The order of the low levels of BLiH⁷⁺ (line with spacings R and 2R, R = 0.8 bohr)

Two electrons move in the continuum around fixed nuclei: Li, B and H lie on a line in that order, with spacings R and 2R, where R = 0.8. In atomic units Ĥ = h₁ + h₂ + 1/r₁₂, with h = −∇²/2 − 3/r_Li − 5/r_B − 1/r_H. Energies omit the nuclear repulsion, 15/0.8 + 5/1.6 + 3/2.4 = 23.125. The point group is C∞v, of whose rotations about the z axis only multiples of 45° are used to sort the states. Levels are numbered 1¹Σ⁺, 2¹Σ⁺, … in each sector. How much of their order can be proved?

Bounds are rounded outwards (lower ones down, upper ones up). Gaps come from the printed numbers.

The states of h below −1.96 are counted by the eigenvalues above 1 of its Birman–Schwinger kernel. Expanding that in 1950 Sturmians, with a bound on the rest, shows that eigenvalue number 31 is at most 0.961, so there are only 30: 10×σ + 6×π + 3×δ + φ. Gaussian orbitals |i⟩ approximate those, and 3×σ + 2×π more allow for correlation. Bounds on their residuals prove h ≥ Σ eᵢ|i⟩⟨i| − 1.96(1 − P), where P projects on all 37. These are the main ones used below, with their radius about the centre of charge, their mean inverse distance from each kind of centre (which shows where they sit) and their e:

orbital | √⟨r²⟩ | ⟨1/r_Li⟩ | ⟨1/r_B⟩ | ⟨1/r_H⟩ | e
1σ | 0.360 | 1.36 | 4.90 | 0.61 | −16.988
2σ | 0.798 | 3.24 | 1.61 | 0.45 | −10.393
1π | 0.892 | 1.15 | 1.45 | 0.54 | −6.723
3σ | 1.14 | 0.75 | 1.38 | 0.86 | −6.089
4σ | 1.2 | 1.17 | 1.08 | 0.70 | −4.789
5σ | 1.6 | 1.08 | 0.86 | 0.51 | −4.338
2π | 1.4 | 0.94 | 0.90 | 0.55 | −4.184
1δ | 1.5 | 0.73 | 0.79 | 0.47 | −3.710
6σ | 2.0 | 0.61 | 0.82 | 1.09 | −3.522

Without repulsion a configuration has its bare energy, the sum of its e. A state with an electron outside P is only known to lie above −16.988 − 1.96 = −18.948, a ceiling on every bound from these orbitals. Bazley's projection restores part of the repulsion: by Cauchy–Schwarz, 1/r₁₂ is at least the operator that is (Q r₁₂ Q)⁻¹ on a set Q of configurations and 0 elsewhere, so that replacement lowers every level. Here Q holds all 1369 products, and the true Ĥ in the same space gives upper bounds (14 s). Each gap is relative to the level's distance below the one-electron ion at −16.983.

level | leading configuration (uncertified) | its bare energy | lower | upper | gap
1¹Σ⁺ | (1σ)² 98% | −16.988 − 16.988 = −33.976 | −31.350 | −31.075 | 2.0%
1³Σ⁺ | 1σ 2σ over 99% | −16.988 − 10.393 = −27.381 | −26.149 | −26.123 | 0.28%
2¹Σ⁺ | 1σ 2σ 98% | −16.988 − 10.393 = −27.381 | −25.846 | −25.735 | 1.3%
1³Π | 1σ 1π 98% | −16.988 − 6.723 = −23.711 | −22.507 | −22.470 | 0.67%
1¹Π | 1σ 1π 97% | −16.988 − 6.723 = −23.711 | −22.375 | −22.294 | 1.5%
2³Σ⁺ | 1σ 3σ 98% | −16.988 − 6.089 = −23.077 | −22.058 | −22.034 | 0.48%
3¹Σ⁺ | 1σ 3σ 96% | −16.988 − 6.089 = −23.077 | −21.930 | −21.858 | 1.5%
3³Σ⁺ | 1σ 4σ 87% | −16.988 − 4.789 = −21.777 | −20.888 | −20.852 | 0.93%
4¹Σ⁺ | 1σ 4σ 80% | −16.988 − 4.789 = −21.777 | −20.877 | −20.833 | 1.1%
4³Σ⁺ | 1σ 5σ 87% | −16.988 − 4.338 = −21.326 | −20.587 | −20.553 | 0.95%
5¹Σ⁺ | 1σ 5σ 78% | −16.988 − 4.338 = −21.326 | −20.519 | −20.436 | 2.4%
2³Π | 1σ 2π 97% | −16.988 − 4.184 = −21.172 | −20.360 | −20.325 | 1.0%
2¹Π | 1σ 2π 96% | −16.988 − 4.184 = −21.172 | −20.348 | −20.306 | 1.3%
1³Δ | 1σ 1δ 97% | −16.988 − 3.710 = −20.698 | −19.989 | −19.934 | 1.9%
1¹Δ | 1σ 1δ 97% | −16.988 − 3.710 = −20.698 | −19.987 | −19.928 | 2.0%
5³Σ⁺ | 1σ 6σ 94% | −16.988 − 3.522 = −20.510 | −19.841 | −19.807 | 1.2%

The same calculation puts every other level at −19.803 or above, so exactly 5·1 + 3·2 + 5·3 + 3·6 = 44 states lie lower, counting each level's spin and spatial degeneracy. The proved order is 1¹Σ⁺ < 1³Σ⁺ < 2¹Σ⁺ < 1³Π < 1¹Π < 2³Σ⁺ < 3¹Σ⁺ < {3³Σ⁺, 4¹Σ⁺} < 4³Σ⁺ < 5¹Σ⁺ < {2³Π, 2¹Π} < {1³Δ, 1¹Δ} < 5³Σ⁺, with overlapping enclosures in braces.

Separate Temple–Lehmann bounds with correlated Gaussians narrow 1¹Σ⁺ to [−31.0891477, −31.0891308], 1³Σ⁺ to [−26.1255486, −26.1254770], 2¹Σ⁺ to [−25.74393, −25.74358] and 1³Π to [−22.475242, −22.474597].

Where one configuration makes up at least half of both a triplet and a singlet of the same symmetry, the best of these enclosures test Hund's rule. The means are those of the pure configuration in each spin:

configuration | levels | ⟨r₁₂⟩ | ⟨1/r₁₂⟩ | singlet − triplet | lower level
1σ 2σ | 1³Σ⁺, 2¹Σ⁺ | 0.893, 0.800 | 1.27, 1.67 | [0.3815470, 0.3819686] | triplet
1σ 1π | 1³Π, 1¹Π | 0.926, 0.857 | 1.28, 1.52 | [0.099597, 0.181242] | triplet
1σ 3σ | 2³Σ⁺, 3¹Σ⁺ | 1.10, 1.07 | 1.08, 1.31 | [0.104, 0.200] | triplet
1σ 4σ | 3³Σ⁺, 4¹Σ⁺ | 1.20, 1.19 | 0.991, 1.07 | [−0.025, 0.055] | undecided
1σ 5σ | 4³Σ⁺, 5¹Σ⁺ | 1.61, 1.60 | 0.765, 0.868 | [0.034, 0.151] | triplet
1σ 2π | 2³Π, 2¹Π | 1.34, 1.34 | 0.877, 0.908 | [−0.023, 0.054] | undecided
1σ 1δ | 1³Δ, 1¹Δ | 1.47, 1.47 | 0.788, 0.798 | [−0.053, 0.061] | undecided